A lower bound worked in full for H₂NP⁺, (3e, 3o)

The model geometry is planar C2v, with these bond lengths in Å: P–N 1.60; each N–H 1.03. Angle: H1–N–H2 113°. H is the Coulomb Hamiltonian of 3 electrons in the 3 natural orbitals of a ²B₂ CASSCF/def2-SVP solution, with 10 inner orbitals (7 a₁, 1 b₁, 2 b₂) kept full.

Orbitals (C2v labels; main atomic weights):
1 (b₁): π(P–N); N 2p 72%, P 3p 27%
2 (b₂): P 3p
3 (b₁): π*(P–N); P 3p 65%, N 2p 28%

With E_pq = Σ_σ a†_pσ a_qσ, and leaving out the constant energy of the nuclei and inner orbitals, H = Σ h_pq E_pq + ½ Σ (pq|rs)(E_pq E_rs − δ_qr E_ps). The integrals below, rounded to whole millihartrees (mEh), define this finite model, whose lower bounds say nothing about the continuum. Those not related to them by permutation symmetry are zero.
h₁₁ = −1560, h₂₂ = −1239, h₃₃ = −1199, h₁₃ = 95
(11|11) = 512, (22|22) = 432, (33|33) = 463, (11|22) = 311, (11|33) = 460, (22|33) = 351
(12|12) = 7, (13|13) = 142, (23|23) = 16
(11|13) = −121, (12|23) = 10, (13|22) = 45, (13|33) = −66

Enclose its lowest doublet energy E by a trial state and a certificate short enough to check.

Energy bounds are rounded outwards (lower ones down, upper ones up), and floors on eigenvalues and the certificate's constant are rounded down. Gaps come from the printed energies.

The determinant Φ with occupations |210⟩ has E₀ = 2h₁₁ + h₂₂ + (11|11) + 2(11|22) − (12|12) = −3232. These orthogonal functions have its spin:
E₃₁²Φ/2, with coupling to Φ (13|13) = 142, lies −2h₁₁ + 2h₃₃ − (11|11) + (33|33) − 2(11|22) + 2(22|33) + (12|12) − (23|23) = 744 above it
E₃₂E₂₁Φ, with squared norm 2 and coupling to Φ h₁₃ + (11|13) + (12|23) + (13|22) = 29
On Φ and these, H − E₀ has the lower triangle [0; 142, 744; 29, 54, 595]. The coefficients 1, −0.18, −0.03 give E ≤ −3232 − 27.6357/1.0342 ≤ −3258.72. Full CI, which is numerically exact, gives E ≤ −3258.990, so the correlation energy E₀ − E is 26.990 mEh.

On 3 electrons, H is a sum over pairs of K = (h + h′)/2 + v, where h and h′ act on the pair's two electrons and v is their repulsion. A doublet has on average 1.5 singlet and 1.5 triplet pairs. Each costs at least K's lowest eigenvalue for its spin (the D condition). The normalized pair 11 has 2×(−1560)/2 + 512 = −1048.0, and 12 has (−1560 − 1239)/2 + 311 ± 7. Here are K's blocks, as rounded lower triangles, each with a floor on its eigenvalues that was proved by exact elimination.
Singlet 11, 13, 22, 33: [−1048.0; −103.9, −777.5; 7.0, 14.1, −807.0; 142.0, −26.2, 16.0, −736.0] ≥ −1125.6
Singlet 12, 23: [−1081.5; 102.5, −852.0] ≥ −1120.7
Triplet 12, 23: [−1095.5; −82.5, −884.0] ≥ −1123.9
Triplet 13: −1061.5
So E ≥ −1.5×1125.6 − 1.5×1123.9 ≥ −3374.3, a gap of 427% of the correlation energy.

Holes give the Q condition. The full shell has the Fock elements F₁₁ = −1560 + 512 + 2×311 − 7 + 2×460 − 142 = 345, F₂₂ = −1239 + 432 + 2×311 − 7 + 2×351 − 16 = 494, F₃₃ = −1199 + 463 + 2×460 − 142 + 2×351 − 16 = 728 and F₁₃ = −12, and the energy tr(h + F) = −2431. Its 3 holes have −F for h and the same repulsion, and form 1.5 singlet and 1.5 triplet pairs.
Singlet 11, 13, 22, 33: [167.0; −162.6, 65.5; 7.0, 14.1, −62.0; 142.0, −84.9, 16.0, −265.0] ≥ −312.3
Singlet 12, 23: [−101.5; 61.0, −244.0] ≥ −266.6
Triplet 12, 23: [−115.5; −41.0, −276.0] ≥ −285.9
Triplet 13: −218.5
So E ≥ −2431 − 1.5×312.3 − 1.5×285.9 = −3328.3, a gap of 257%.

Subtracting squares first does better. Let γ_pq = ⟨E_pq⟩ and Γ_pq,rs = Σ_στ ⟨a†_pσ a†_qτ a_sτ a_rσ⟩ = Γ_qp,sr = Γ_rs,pq in a real state, so that ⟨H⟩ = Σ h_pq γ_pq + ½ Σ (pr|qs) Γ_pq,rs. ‖B‖² is ⟨B†B⟩ summed over any spin components, P†_pq = a†_p↑a†_q↓ + a†_q↑a†_p↓ (one term if p = q), and σ_pq = a†_p σ a_q with Pauli's matrices.
s₁ = ‖P†₁₃ − 0.69P†₁₁ − 0.13P†₃₃‖² = 2.493 − 1.4761γ₁₁ − 1.0169γ₃₃ + 1.64γ₁₃ + 0.23805Γ₁₁,₁₁ + Γ₁₃,₁₃ + Γ₁₃,₃₁ + 0.00845Γ₃₃,₃₃ − 1.38Γ₁₁,₁₃ + 0.0897Γ₁₁,₃₃ − 0.26Γ₁₃,₃₃
s₂ = ‖P†₂₂ + 0.02P†₁₁‖² = 1.0004 − 0.0004γ₁₁ − γ₂₂ + 0.0002Γ₁₁,₁₁ + 0.5Γ₂₂,₂₂ + 0.02Γ₁₁,₂₂
s₃ = ‖σ₁₃ + 0.29σ₃₃ − 0.18σ₃₁ − 0.06σ₂₂‖² = 0.0972γ₁₁ + 0.0108γ₂₂ + 3.2523γ₃₃ − 0.3132γ₁₃ − 2.0648Γ₁₃,₁₃ − 1.0324Γ₁₃,₃₁ − 0.0108Γ₂₂,₂₂ + 0.0348Γ₂₃,₂₃ + 0.0696Γ₂₃,₃₂ − 0.2523Γ₃₃,₃₃ + 1.08Γ₁₁,₃₃ + 0.1968Γ₁₂,₂₃ + 0.0984Γ₁₂,₃₂ − 1.4268Γ₁₃,₃₃

In ⟨H⟩ − 233s₁ − 174.7s₂ − 102.4s₃, these coefficients change:
constant: −2.493×233 − 1.0004×174.7 ≥ −755.64
γ₁₁: −1560 + 1.4761×233 + 0.0004×174.7 − 0.0972×102.4 ≈ −1225.95
γ₂₂: −1239 + 174.7 − 0.0108×102.4 ≈ −1065.41
γ₃₃: −1199 + 1.0169×233 − 3.2523×102.4 ≈ −1295.1
γ₁₃: 190 − 1.64×233 + 0.3132×102.4 ≈ −160.05
Γ₁₁,₁₁: 256 − 0.23805×233 − 0.0002×174.7 ≈ 200.5
Γ₁₃,₁₃: 460 − 233 + 2.0648×102.4 ≈ 438.44
Γ₁₃,₃₁: 142 − 233 + 1.0324×102.4 ≈ 14.72
Γ₂₂,₂₂: 216 − 0.5×174.7 + 0.0108×102.4 ≈ 129.76
Γ₂₃,₂₃: 351 − 0.0348×102.4 ≈ 347.44
Γ₂₃,₃₂: 16 − 0.0696×102.4 ≈ 8.87
Γ₃₃,₃₃: 231.5 − 0.00845×233 + 0.2523×102.4 ≈ 255.37
Γ₁₁,₁₃: −242 + 1.38×233 = 79.54
Γ₁₁,₂₂: 7 − 0.02×174.7 ≈ 3.51
Γ₁₁,₃₃: 142 − 0.0897×233 − 1.08×102.4 ≈ 10.51
Γ₁₂,₂₃: 20 − 0.1968×102.4 ≈ −0.15
Γ₁₂,₃₂: 90 − 0.0984×102.4 ≈ 79.92
Γ₁₃,₃₃: −132 + 0.26×233 + 1.4268×102.4 ≈ 74.68
Sharing each, unrounded, among its equal moments gives new integrals, and a new K.
Singlet 11, 13, 22, 33: [−824.95; −0.34, −807.37; 3.51, 14.14, −805.89; 10.51, −3.78, 16.00, −784.36] ≥ −827.70
Singlet 12, 23: [−827.68; −0.13, −823.94] ≥ −827.69
Triplet 12, 23: [−841.68; −0.03, −841.69] ≥ −841.72
Triplet 13: at least −836.81
So E ≥ −755.64 − 1.5×827.70 − 1.5×841.72 = −3259.77, a gap of 2.9%, and with the short trial state −3259.77 ≤ E ≤ −3258.72.

What each square buys, with the weights optimized afresh each time:
square | E ≥ with those up to it | E ≥ with all but it
s₁ | −3322.6 | −3374.2
s₂ | −3290.6 | −3322.6
s₃ | −3259.8 | −3290.6

A semidefinite program over all squares of aa, a†a† and a†a (DQG) certifies −3259.304 (a gap of 1.2%, in 0.03 s). Adding T1 and T2′, the sums of two squares of cubic operators whose three-electron terms cancel, gives −3258.991 (exact but for rounding).